Testing seven moments of three qubits

X, Y, Z are Pauli matrices. Does any state have these means?
  (a) ⟨Z₃⟩ = −0.1, ⟨X₂X₃⟩ = −0.6, ⟨Y₂Y₃⟩ = 0.2, ⟨Z₁X₂⟩ = −0.4, ⟨Z₂Z₃⟩ = 0.9, ⟨Z₁X₂Z₃⟩ = 0.2, ⟨Z₁Z₂X₃⟩ = 0.2
  (b) ⟨Z₃⟩ = 0.1, ⟨X₂X₃⟩ = 0.5, ⟨Y₂Y₃⟩ = −0.6, ⟨Z₁X₂⟩ = 0.1, ⟨Z₂Z₃⟩ = 0.5, ⟨Z₁X₂Z₃⟩ = 0.7, ⟨Z₁Z₂X₃⟩ = −0.8
  (c) ⟨Z₃⟩ = 0.8, ⟨X₂X₃⟩ = 0, ⟨Y₂Y₃⟩ = 0, ⟨Z₁X₂⟩ = −0.4, ⟨Z₂Z₃⟩ = 0.6, ⟨Z₁X₂Z₃⟩ = −0.4, ⟨Z₁Z₂X₃⟩ = −0.4
  (d) ⟨Z₃⟩ = 0.5, ⟨X₂X₃⟩ = 0, ⟨Y₂Y₃⟩ = −0.4, ⟨Z₁X₂⟩ = −0.4, ⟨Z₂Z₃⟩ = −0.7, ⟨Z₁X₂Z₃⟩ = −1, ⟨Z₁Z₂X₃⟩ = 0.5

(a) For A = x₁·Z₁Z₂ + x₂·iY₂ + x₃·X₃ + x₄·iY₂Z₃ + x₅·iZ₂Y₃ with real x, every state has ⟨A†A⟩ = xᵀMx ≥ 0. Here Mᵢⱼ is the real part of ⟨Oᵢ†Oⱼ⟩, for the operators O in A:
  M₁₁ = 1; M₁₂ = ⟨Z₁X₂⟩; M₁₃ = ⟨Z₁Z₂X₃⟩; M₁₄ = ⟨Z₁X₂Z₃⟩; M₁₅ = 0
  M₂₂ = 1; M₂₃ = 0; M₂₄ = ⟨Z₃⟩; M₂₅ = 0
  M₃₃ = 1; M₃₄ = ⟨Y₂Y₃⟩; M₃₅ = −⟨Z₂Z₃⟩
  M₄₄ = 1; M₄₅ = ⟨X₂X₃⟩
  M₅₅ = 1
With the given numbers, M = [[1, −0.4, 0.2, 0.2, 0], [−0.4, 1, 0, −0.1, 0], [0.2, 0, 1, 0.2, −0.9], [0.2, −0.1, 0.2, 1, −0.6], [0, 0, −0.9, −0.6, 1]]. No principal 2 × 2 minor is negative. Completing squares,
  10xᵀMx = (1/10)(−4x₁ + 10x₂ − x₄)² + (1/10)(−9x₃ − 6x₄ + 10x₅)² + (1/190)(20x₁ + 19x₃ − 34x₄)² + (41/190)(24x₁ + x₄)² − 118x₁².

The squared forms are independent, so a negative coefficient makes xᵀMx negative for some x, and no state has these means. For example, A = Z₁Z₂ − 3X₃ − iY₂Z₃ − 3iZ₂Y₃ demands 20 − 6⟨Z₁Z₂X₃⟩ − 2⟨Z₁X₂Z₃⟩ + 6⟨Y₂Y₃⟩ − 18⟨Z₂Z₃⟩ + 6⟨X₂X₃⟩ ≥ 0, but 20 − 6·0.2 − 2·0.2 + 6·0.2 − 18·0.9 + 6·(−0.6) = −0.2.

(b) With the given numbers, M = [[1, 0.1, −0.8, 0.7, 0], [0.1, 1, 0, 0.1, 0], [−0.8, 0, 1, −0.6, −0.5], [0.7, 0.1, −0.6, 1, 0.5], [0, 0, −0.5, 0.5, 1]]. Completing squares,
  10xᵀMx = (5/2)(−x₃ + x₄ + 2x₅)² + (1/10)(x₁ + 10x₂ + x₄)² + (1/30)(−16x₁ + 15x₃ − 7x₄)² + (1/1230)(41x₁ + 95x₄)² − (322/205)x₄².

No state has these means: A = 3Z₁Z₂ + 2X₃ − 2iY₂Z₃ + 2iZ₂Y₃ demands 21 + 12⟨Z₁Z₂X₃⟩ − 12⟨Z₁X₂Z₃⟩ − 8⟨Y₂Y₃⟩ − 8⟨Z₂Z₃⟩ − 8⟨X₂X₃⟩ ≥ 0, but 21 + 12·(−0.8) − 12·0.7 − 8·(−0.6) − 8·0.5 − 8·0.5 = −0.2.

(c) With the given numbers, M = [[1, −0.4, −0.4, −0.4, 0], [−0.4, 1, 0, 0.8, 0], [−0.4, 0, 1, 0, −0.6], [−0.4, 0.8, 0, 1, 0], [0, 0, −0.6, 0, 1]]. Completing squares,
  5xᵀMx = (1/5)(−3x₃ + 5x₅)² + (1/20)(−5x₁ + 8x₃)² + (1/5)(−2x₁ + 5x₂ + 4x₄)² + (1/45)(−2x₁ + 9x₄)² + (103/36)x₁².

No square has a negative coefficient, which proves nothing by itself. But the means are those of 2|↑↑↑⟩ − |↑↓↑⟩ − 2|↓↑↑⟩ − |↓↑↓⟩ (with Z = 1 on ↑), of squared norm 10.

(d) With the given numbers, M = [[1, −0.4, 0.5, −1, 0], [−0.4, 1, 0, 0.5, 0], [0.5, 0, 1, −0.4, 0.7], [−1, 0.5, −0.4, 1, 0], [0, 0, 0.7, 0, 1]]. Completing squares,
  10xᵀMx = (1/10)(7x₃ + 10x₅)² + (1/10)(−4x₁ + 10x₂ + 5x₄)² + (1/30)(−16x₁ − 8x₃ + 15x₄)² + (1/2670)(22x₁ + 89x₃)² − (28/89)x₁².

No state has these means: A = 4Z₁Z₂ − X₃ + 4iY₂Z₃ + iZ₂Y₃ demands 34 − 8⟨Z₁Z₂X₃⟩ + 32⟨Z₁X₂Z₃⟩ − 8⟨Y₂Y₃⟩ + 2⟨Z₂Z₃⟩ + 8⟨X₂X₃⟩ ≥ 0, but 34 − 8·0.5 + 32·(−1) − 8·(−0.4) + 2·(−0.7) = −0.2.